Proving the ground-state spin of a six-site piece of the triangular lattice as a site energy varies

The sites, with one orbital each, lie on a triangular grid:

 1   2   3
       4   5   6

The seven nearest-neighbour bonds are 1–2–3–4–5–6, 2–4 and 3–5. The Hamiltonian is H = −t Σ hᵢⱼ + U Σ nᵢ↑nᵢ↓, where hᵢⱼ = Σσ (c†ᵢσ cⱼσ + h.c.) hops along a bond. Here t = 1 and U = 4, so energies are in units of t.

Let H(λ) be this Hamiltonian with the energy of sites 1 and 6 raised by λ. E(S) is the finite model's lowest energy with six electrons and total spin S. Which spin is lowest at each point of 1.5 ≤ λ ≤ 4?

Lower bounds are rounded down, intervals where the spin is proved are rounded inwards, and those that contain a crossing outwards. Percentages come from the printed intervals.

Values on a grid prove nothing in between, but each E is a minimum of functions linear in λ, and so is concave. It therefore lies above the chord through any two lower bounds, between their points, and below the straight line ⟨H(λ)⟩ of any one trial state, whose slope is that state's occupation of the shifted sites. The lower bounds below come from verified Cholesky factorizations (the numbers of multiplets are 175 for S = 0 and 189 for S = 1; 0.2 s in all), and the lines from the lowest state at each point, rounded upwards.

λ | E(0) ≥ | line above E(0) | E(1) ≥ | line above E(1) | other spins ≥
1.5 | −0.4292 | −3.2277 + 1.8658λ | −0.3214 | −2.951 + 1.7531λ | 0.7730
2.2 | 0.8300 | −2.9647 + 1.7249λ | 0.8487 | −2.6258 + 1.5794λ | 2.0662
2.34 | 1.0691 | −2.8874 + 1.6909λ | 1.0668 | −2.5288 + 1.5367λ | 2.3152
2.5 | 1.3363 | −2.7853 + 1.6487λ | 1.3086 | −2.4029 + 1.4847λ | 2.5945
3 | 2.1226 | −2.3436 + 1.4888λ | 2.0065 | −1.9025 + 1.3031λ | 3.4231
4 | 3.3876 | −0.6333 + 1.0053λ | 3.1115 | −0.519 + 0.9077λ | 4.8465

The lines above E(1) from λ = 3 and 4 meet at λ ≈ 3.499, at a height of 2.6570. The nearest rival chord, under E(0), is at 2.7538 there and clears both ends too, so S = 1 on that whole interval. Between λ = 2.2 and 2.34, the chord under E(1) minus the line −2.9647 + 1.7249λ above E(0) goes from 0.01862 to −0.004766, which gives S = 0 from 2.2 up to 2.311. Between λ = 2.34 and 2.2, the chord under E(0) minus the line −2.5288 + 1.5367λ above E(1) goes from 0.002022 to −0.02194, which gives S = 1 from 2.34 down to 2.329. The points were chosen one at a time, each near the middle of a long stretch that was still open. Using every interval's chords and the lines from its two ends, they decide this much:

point added | proved | share of the range left open
1.5 and 4 | S = 0 on (1.5, 1.71); S = 1 on (3.56, 4) | 74%
3 | S = 0 on (1.5, 1.84); S = 1 on (2.71, 4) | 35%
2.2 | S = 0 on (1.5, 2.26); S = 1 on (2.63, 4) | 15%
2.5 | S = 0 on (1.5, 2.29); S = 1 on (2.37, 4) | 3.2%
2.34 | S = 0 on (1.5, 2.321); S = 1 on (2.329, 4) | 0.32%

The singlet and the triplet cross somewhere in 2.321 ≤ λ ≤ 2.329. At λ = 2.34 their lines' slopes are 1.6909 and 1.5367, so raising λ favours the triplet.